Eleven strictly correlated electrons in a dome-shaped dot with a dome-shaped core

In the continuous plane, eleven electrons have a density ρ that is the sum of a part ∝ (1 − r²/4)² for r < 2, holding 1, and a part ∝ (1 − r²/16)² for r < 4, holding 10. Pairs at distance d repel with w = 1/d. V is the least mean repulsion of any plan, a joint distribution of the 11 positions with density ρ.

Bounds on V and on integrals are rounded outwards (lower ones down, upper ones up), and percentages come from the printed numbers unless stated otherwise. The tangent's constant term is rounded down.

For a closed-form bound, project each position stereographically to a unit vector X in three dimensions, with r = 1.4 on the equator. Then 1/d = cc′/|X − X′| for c² = 2.8/(1.96 + r²). By its tangent in |X − X′|² near 1.5², 1/|X − X′| is at least 0.7037 + 0.2963 X·X′. The pair sums are squares of Σc and ΣcX less self-terms, and a mean square is at least the squared mean. With ∫ρc ≥ 8.576, ∫ρc² ≤ 7.142 and |∫ρcX| ≥ 0.24, this gives V ≥ ½[0.7037(8.576² − 7.142) + 0.2963(0.24² − 7.142)] ≥ 22.3.

Upper bounds. The mean number N(r) within r is 1, 2, … at r = 0.632, 0.916, 1.15, 1.38, 1.59, 1.82, 2.05, 2.30, 2.58, 2.93. Cut ρ into 2200 thin annuli of equal weight, deal them into 200 equally likely configurations, optimize each one's angles and rotate it at random. Placing electrons at N(r) = t, 1 + t, 2 + t, … for 0 < t < 1 gives V ≤ 24.8578, the zigzag t, 2 − t, 2 + t, 4 − t, 4 + t, … gives 24.7896, and annealing the deal gives 24.7638 (9 s).

Lower bounds. Suppose w ≥ g = u(r) + u(r′) + Σ_{l≤L} K_l(r, r′) cos lθ at all radii and mutual angles θ, where each kernel K_l is positive semidefinite. Summed over all pairs and self-pairs, its term is a sum of squared multipole moments, which average at least those of ρ (zero for l > 0). So V ≥ 10∫ρu + ½∬ρρK₀ − ½Σ∫ρK_l(r, r). A semidefinite program finds g in 20 radial splines, and interval arithmetic checks it everywhere, lowering it slightly where needed. Gaps to the best plan are relative to its repulsion:
L | unknowns | V ≥ | gap | time | g at r = r′ = 1.7
0 | 210 | 17.8135 | 28% | 5 s | 0.294
1 | 420 | 22.4584 | 9.3% | 6 s | 0.413 + 0.167 cos θ
2 | 630 | 24.0027 | 3.1% | 7 s | 0.483 + 0.269 cos θ + 0.081 cos 2θ
3 | 840 | 24.5507 | 0.86% | 8 s | 0.526 + 0.333 cos θ + 0.128 cos 2θ + 0.040 cos 3θ
4 | 1050 | 24.7135 | 0.20% | 9 s | 0.552 + 0.374 cos θ + 0.161 cos 2θ + 0.063 cos 3θ + 0.018 cos 4θ
6 | 1470 | 24.7438 | 0.081% | 13 s | 0.566 + 0.395 cos θ + 0.178 cos 2θ + 0.076 cos 3θ + 0.028 cos 4θ + 0.007 cos 5θ
8 | 1890 | 24.7442 | 0.079% | 18 s | 0.565 + 0.395 cos θ + 0.178 cos 2θ + 0.076 cos 3θ + 0.027 cos 4θ + 0.007 cos 5θ
Terms of g under 0.0005 in size are left out.

So 24.7442 ≤ V ≤ 24.7638. What follows is uncertified. In the best plan, multipole fluctuations account for 5% of the unrounded gap (l = 0), 19% (l = 1), 4% (l = 2), 5% (l = 3), 4% (l = 4) and 3% (l = 5). The rest is any other l, w − g on the plan's pairs, and discretization.

The bound's derivative approximates the Kantorovich potential v = δV/δρ; a trap −v would balance the repulsion. The last three columns are averages over the best plan, for an electron at r and for the count within r:
r | N(r) | ρ | v − v(3.4) | r² × outward force | distance to nearest neighbour | count's variance
0.28 | 0.20 | 0.82 | 3.82 | 0.04 | 1.2 | 0.16
0.48 | 0.59 | 0.79 | 3.70 | 0.17 | 1.2 | 0.24
0.84 | 1.71 | 0.71 | 3.35 | 0.85 | 1.2 | 0.21
1.1 | 2.76 | 0.63 | 3.01 | 1.71 | 1.2 | 0.25
1.3 | 3.65 | 0.56 | 2.72 | 2.51 | 1.3 | 0.34
1.6 | 5.03 | 0.45 | 2.26 | 4.05 | 1.3 | 0.87
1.8 | 5.92 | 0.39 | 1.94 | 5.09 | 1.4 | 0.07
2.1 | 7.20 | 0.31 | 1.48 | 6.54 | 1.5 | 0.70
2.4 | 8.38 | 0.24 | 1.06 | 7.58 | 1.6 | 0.79
2.7 | 9.39 | 0.18 | 0.691 | 8.42 | 1.8 | 0.30
3.1 | 10.36 | 0.095 | 0.268 | 9.17 | 2.0 | 0.23
3.4 | 10.79 | 0.046 | 0 | 9.70 | 2.2 | 0.17

How closely the rounded series for g follow w at r = r′ = 1.7 (rounded and not yet lowered, they can slightly exceed it):
θ | w | L = 1 | L = 2 | L = 4 | L = 8
15° | 2.253 | 0.574 | 0.813 | 1.106 | 1.170
30° | 1.136 | 0.558 | 0.756 | 0.947 | 0.977
45° | 0.769 | 0.531 | 0.673 | 0.754 | 0.759
60° | 0.588 | 0.497 | 0.577 | 0.587 | 0.588
75° | 0.483 | 0.456 | 0.482 | 0.474 | 0.480
90° | 0.416 | 0.413 | 0.402 | 0.409 | 0.414
105° | 0.371 | 0.370 | 0.343 | 0.369 | 0.369
120° | 0.340 | 0.330 | 0.308 | 0.339 | 0.338
150° | 0.304 | 0.268 | 0.291 | 0.300 | 0.304
180° | 0.294 | 0.246 | 0.295 | 0.294 | 0.292

Each program's dual is a relaxed pair distribution. In any plan 11 + 2⟨Σ_{i<j} cos lθ⟩ is a mean square, but these distributions need to keep it nonnegative only for l ≤ L:
l | L = 1 | L = 2 | L = 4 | L = 8 | plan
1 | 0.4 | 0.1 | 0.2 | 0.2 | 0.3
2 | −93 | 1.8 | 0.3 | 0.3 | 0.3
3 | 40 | −83 | 3 | 1.9 | 1.3
4 | 102 | 48 | 6 | 8 | 8
5 | −31 | 17 | −32 | 1.8 | 2.3
6 | −62 | 79 | 63 | 7 | 5

Some of the plan's configurations, as radii and angles from the outermost, with their repulsion before rounding:
2.9 at 0°, 2.7 at 79°, 2.5 at 283°, 2.4 at 152°, 2.2 at 217°, 1.4 at 38°, 1.4 at 328°, 1.3 at 108°, 1.1 at 258°, 1.0 at 180°, 0.20 at 25°: repulsion 24.6
3.0 at 0°, 2.8 at 170°, 2.5 at 85°, 2.2 at 293°, 2.1 at 234°, 1.5 at 43°, 1.5 at 125°, 1.2 at 341°, 1.1 at 187°, 0.83 at 267°, 0.34 at 80°: repulsion 24.7
3.4 at 0°, 2.7 at 177°, 2.3 at 288°, 2.1 at 83°, 1.9 at 233°, 1.6 at 130°, 1.6 at 35°, 1.4 at 337°, 0.95 at 186°, 0.78 at 275°, 0.44 at 73°: repulsion 24.8
3.2 at 0°, 3.0 at 158°, 2.3 at 259°, 1.9 at 53°, 1.9 at 106°, 1.8 at 307°, 1.8 at 210°, 1.2 at 358°, 1.1 at 160°, 0.68 at 261°, 0.53 at 74°: repulsion 24.8
3.1 at 0°, 3.0 at 163°, 2.3 at 261°, 1.9 at 54°, 1.9 at 109°, 1.7 at 310°, 1.7 at 213°, 1.1 at 1°, 1.1 at 162°, 0.62 at 262°, 0.60 at 80°: repulsion 24.8